Which of these steps are valid? Checking proposed lower bounds for the ²D° energy of Sb⁴⁴⁺

In Sb⁴⁴⁺, N = 7 electrons move around a fixed nucleus of charge Z = 51. In atomic units their nonrelativistic Hamiltonian is H = Σ h_i + Σ 1/r_ij, with h = −½∇² − Z/r and the second sum over the 21 pairs. We bound E, the lowest energy with total spin S = 1/2, orbital angular momentum L = 2 and odd parity, in the continuum and not just in a basis set. H conserves those and the z components of S and L, so we fix them all. States and levels of H always mean those of this sector. Working is shown rounded, but the final bounds have been verified in interval arithmetic from the exact integrals. Bounds on E are rounded outwards, and other bounds may be too. Some working uses unrounded values, so its last digits may not match, and a number printed as zero may only be small.

Shells and pairs
The levels of h are −Z²/2n², which is −1300.5 for the K shell (1s) and −325.125 for the L shell (2s and 2p). Call everything orthogonal to them external, or X. There h ≥ −Z²/18 = −144.5. The lowest occupation of the shells is K²L⁵, with a one-electron energy of −(13/8)Z² = −4226.625. Its only ²D° term comes from the configuration 1s² 2s² 2p³. Call it Φ. Here are the hydrogenic pair states, with the mean number of pairs that Φ has in each.
pair | number | ⟨r₁₂⟩ | ⟨1/r₁₂⟩
1s² ¹S | 1 | 0.04289 | 31.88
1s2s ¹S | 1 | 0.1210 | 11.82
1s2s ³S | 3 | 0.1228 | 9.584
1s2p ¹P° | 3/2 | 0.1002 | 13.25
1s2p ³P° | 9/2 | 0.1055 | 11.51
2s² ¹S | 1 | 0.1660 | 7.670
2s2p ¹P° | 3/2 | 0.1319 | 9.762
2s2p ³P° | 9/2 | 0.1746 | 6.773
2p² ¹S | 0 | 0.1340 | 11.06
2p² ³P | 3/2 | 0.1415 | 8.367
2p² ¹D | 3/2 | 0.1385 | 9.443
The pairs 2s² ¹S and 2p² ¹S have the same symmetry. The element between them is 0.03701 for r₁₂.

The upper bound
Summed over the pairs, the repulsion is 31.88 + 11.82 + 3·9.584 + (3/2)·13.25 + (9/2)·11.51 + 7.670 + (3/2)·9.762 + (9/2)·6.773 + (3/2)·8.367 + (3/2)·9.443 = 223.6, so the hydrogenic state has the energy −4003.0. With Z − q in place of Z in its orbitals, it has −(13/8)(Z² − q²) + 4.385(Z − q). That is least at q = 1.35, and gives E ≤ −4005.9. Hydrogenic orbitals with the separate charges 50.6 for 1s, 49.2 for 2s and 48.1 for 2p, made orthogonal in order of n, give E ≤ −4007.6.

A valid lower bound to start from
Bazley's inequality says that 1/r₁₂ ≥ Π(Π r₁₂ Π)⁻¹Π for any projector Π on pair states. For each pair we may choose Π according to where the other electrons are, since that commutes with everything that acts on the pair. Take Π to project on the KK, KL or LL pair states, whichever makes the number of K electrons 2. The resulting Hamiltonian conserves the occupation of the shells. With two K electrons, each pair within the K and L shells keeps a repulsion of 1/⟨r₁₂⟩. The exception is 2s² ¹S with 2p² ¹S, whose 2 × 2 matrix has to be inverted. That gives them 6.421 and 7.955, with −1.774 between them. All other pairs keep nothing.

Φ keeps a repulsion of 23.31 + 8.265 + 3·8.145 + (3/2)·9.984 + (9/2)·9.477 + 6.421 + (3/2)·7.582 + (9/2)·5.726 + (3/2)·7.065 + (3/2)·7.220 = 178.6, which gives an energy of −4048.0. Each other occupation that occurs in the sector has a floor under its energy.
occupation | one-electron energy ≥ | lowest term | repulsion kept | floor
K²L⁴X | −4046.0 | 1s² 2s² 2p² with 1s² 2p⁴ ³P | 132.6 | −3913.4
K²L³X² | −3865.4 | 1s² 2s² 2p with 1s² 2p³ ²P° | 93.8 | −3771.6
Of the remaining occupations that symmetry doesn't rule out, K²L²X³ has the lowest floor, −3622.7.
So −4048.0 ≤ E ≤ −4007.6. Here, as exercises, are some proposals for other steps that a proof might take. We set them knowing the answers, and any of them may be wrong on purpose. An operator inequality has to hold in every state, so one test function can refute it, but only an argument can confirm it.

Proposal 1
Use Onsager's inequality, Σ 1/r_ij ≥ Σ (w∗σ)(r_i) − ½∫σ(w∗σ) − Nw(0)/2 for any charge σ, with w(r) = 1/(r + 0.028).
Check: This w is at most 1/r. The argument also needs the w-energy of the electrons minus σ to be nonnegative, so the Fourier transform of w must be nonnegative. This w is the integral over t > 0 of exp(−0.028t) exp(−tr), and exp(−tr) has the transform 8πt/(k² + t²)². So the step is valid. Its last term costs 7·35.7/2 = 125, where the whole repulsion of Φ is 224.

Proposal 2
Bound the repulsion from above by the kinetic energy, so as to control a term of the wrong sign. For triplet pairs such as 2s2p ³P°, use 1/r₁₂ ≤ 0.016(−½∇₁² − ½∇₂²) + 3.1.
Check: In that state the two sides are 6.77 and 13.5. The pair's kinetic energy is that of its centre of mass, which can be as small as we like, plus −∇² in the relative position. A triplet's relative motion has odd angular momentum, at least l = 1. So we need the lowest such level of the hydrogenic operator −0.016∇² − 1/r, which is −1/(16·0.016) = −3.91, to be at least −3.1. The step is false.

Proposal 3
For ψ = 2s2p ¹P°, start from Bazley's inequality for a higher power, 1/r₁₂² ≥ |ψ⟩⟨ψ|/⟨r₁₂²⟩, and take the square root of both sides.
Check: The two sides don't commute, but powers between 0 and 1 preserve inequalities between positive operators all the same (Löwner and Heinz). So the step is valid. With ⟨r₁₂²⟩ = 0.0208 it keeps 6.94, against 1/⟨r₁₂⟩ = 7.58.

Proposal 4
Keep part of the repulsion in all the other pair states too. With ψ = 1s2p ¹P°, V = 1/r₁₂ and Q = 1 − |ψ⟩⟨ψ|, use V ≥ 7.26|ψ⟩⟨ψ| + 0.4QVQ.
Check: Bazley's loss Δ = 13.25 − 1/0.1002 = 3.27 is a Schur complement: it is what the coupling QVψ costs when all of QVQ is there to resist it. With only 0.6 of QVQ left, the cost is Δ/0.6 = 5.45, and it is reached by f = [1 + c(r₁₂ − ⟨r₁₂⟩)]ψ with c = 1/(0.6⟨r₁₂⟩) = 16.6. So ψ can keep up to 7.804, and the step is valid.

Proposal 5
Use the screened 2p orbitals of charge 48.1, with projector p, in place of the hydrogenic ones. For l = 1, bound the one-electron operator by h ≥ −324.08p − 210(1 − p).
Check: In the screened orbital itself ⟨h⟩ = −324.07, so no harm shows there. But h couples it to other orbitals. Its squared overlap with the true 2p is [4·48.1·51/99.1²]⁵ = 0.99573. In the true orbital the left side is −325.12, and the right side is −324.08·0.99573 − 210·0.00427 = −323.59. So the step is false. To find a valid coefficient, note that h + 210 has one negative level with l = 1, and that the next level of h is −144.5. So the mean of its inverse in the screened orbital is at most G = −0.99573/115.1 + 0.00427/65.5 = −0.008584. Since that is negative, h + 210 ≥ p/G. Any coefficient of p up to −210 + 1/G = −326.50 is therefore valid.

Proposal 6
Let the pair state ψ = 2p² ¹D keep more, at the price of an attraction in every other pair state: 1/r₁₂ ≥ 7.49|ψ⟩⟨ψ| − κ(1 − |ψ⟩⟨ψ|), with κ = 8.
Check: This gives up 9.443 − 7.49 = 1.95 in ψ. Test it on f = [1 + c(r₁₂ − ⟨r₁₂⟩)]ψ, which keeps the electrons further apart and has ⟨ψ|f⟩ = 1. With u = ⟨r₁₂⟩⟨1/r₁₂⟩ − 1 = 0.308, its repulsion is ⟨1/r₁₂⟩ − 2cu + c²u⟨r₁₂⟩, and its weight outside ψ is c² times the variance of r₁₂, which is 0.00388. At the worst c, 4.18, we find that ψ must give up at least 0.308²/(0.308·0.139 + 8·0.00388) = 1.29. The step passes that test, but a test is no proof. For a sufficient condition, the Schur complement shows that it is enough to give up 1/(1/Δ + κ/σ²), where Δ = ⟨1/r₁₂⟩ − 1/⟨r₁₂⟩ = 2.22 and σ² = 57.0 is the variance of 1/r₁₂. That comes to 1.69, so the step is valid.

Proposal 7
Raise the floor under external d electrons. Count the d orbitals χ with radial part r² exp(−20r) along with the K and L shells. Then every d orbital orthogonal to all of these has ⟨h⟩ ≥ −81.3.
Check: χ has the weight 0.955 in 3d, at −144.5, and 0.027 in 4d, at −81.3. The combination of those two that is orthogonal to χ has ⟨h⟩ = −(0.027·144.5 + 0.955·81.3)/0.982 = −83.0. So the step is false. In the other direction, an orbital orthogonal to χ has a weight of at most 1 − 0.955 in 3d, and the rest is at −81.3 or above. So ⟨h⟩ ≥ −84.2 is valid.

Proposal 8
For the pair state ψ = 1s2s ¹S, use 1/r₁₂ ≥ w|ψ⟩⟨ψ| with w = 1/√(⟨r₁²⟩ + ⟨r₂²⟩), from the orbitals' mean square radii.
Check: Here w = 1/√(0.001153 + 0.01615) = 7.60. The sharpest test is the function f = r₁₂ψ, for which the left side is ⟨f|1/r₁₂|f⟩ = ⟨r₁₂⟩ = 0.121 and the right side is w⟨r₁₂⟩² = 0.111. So the step is valid, and follows from Bazley's inequality, which keeps 1/0.1210 = 8.27.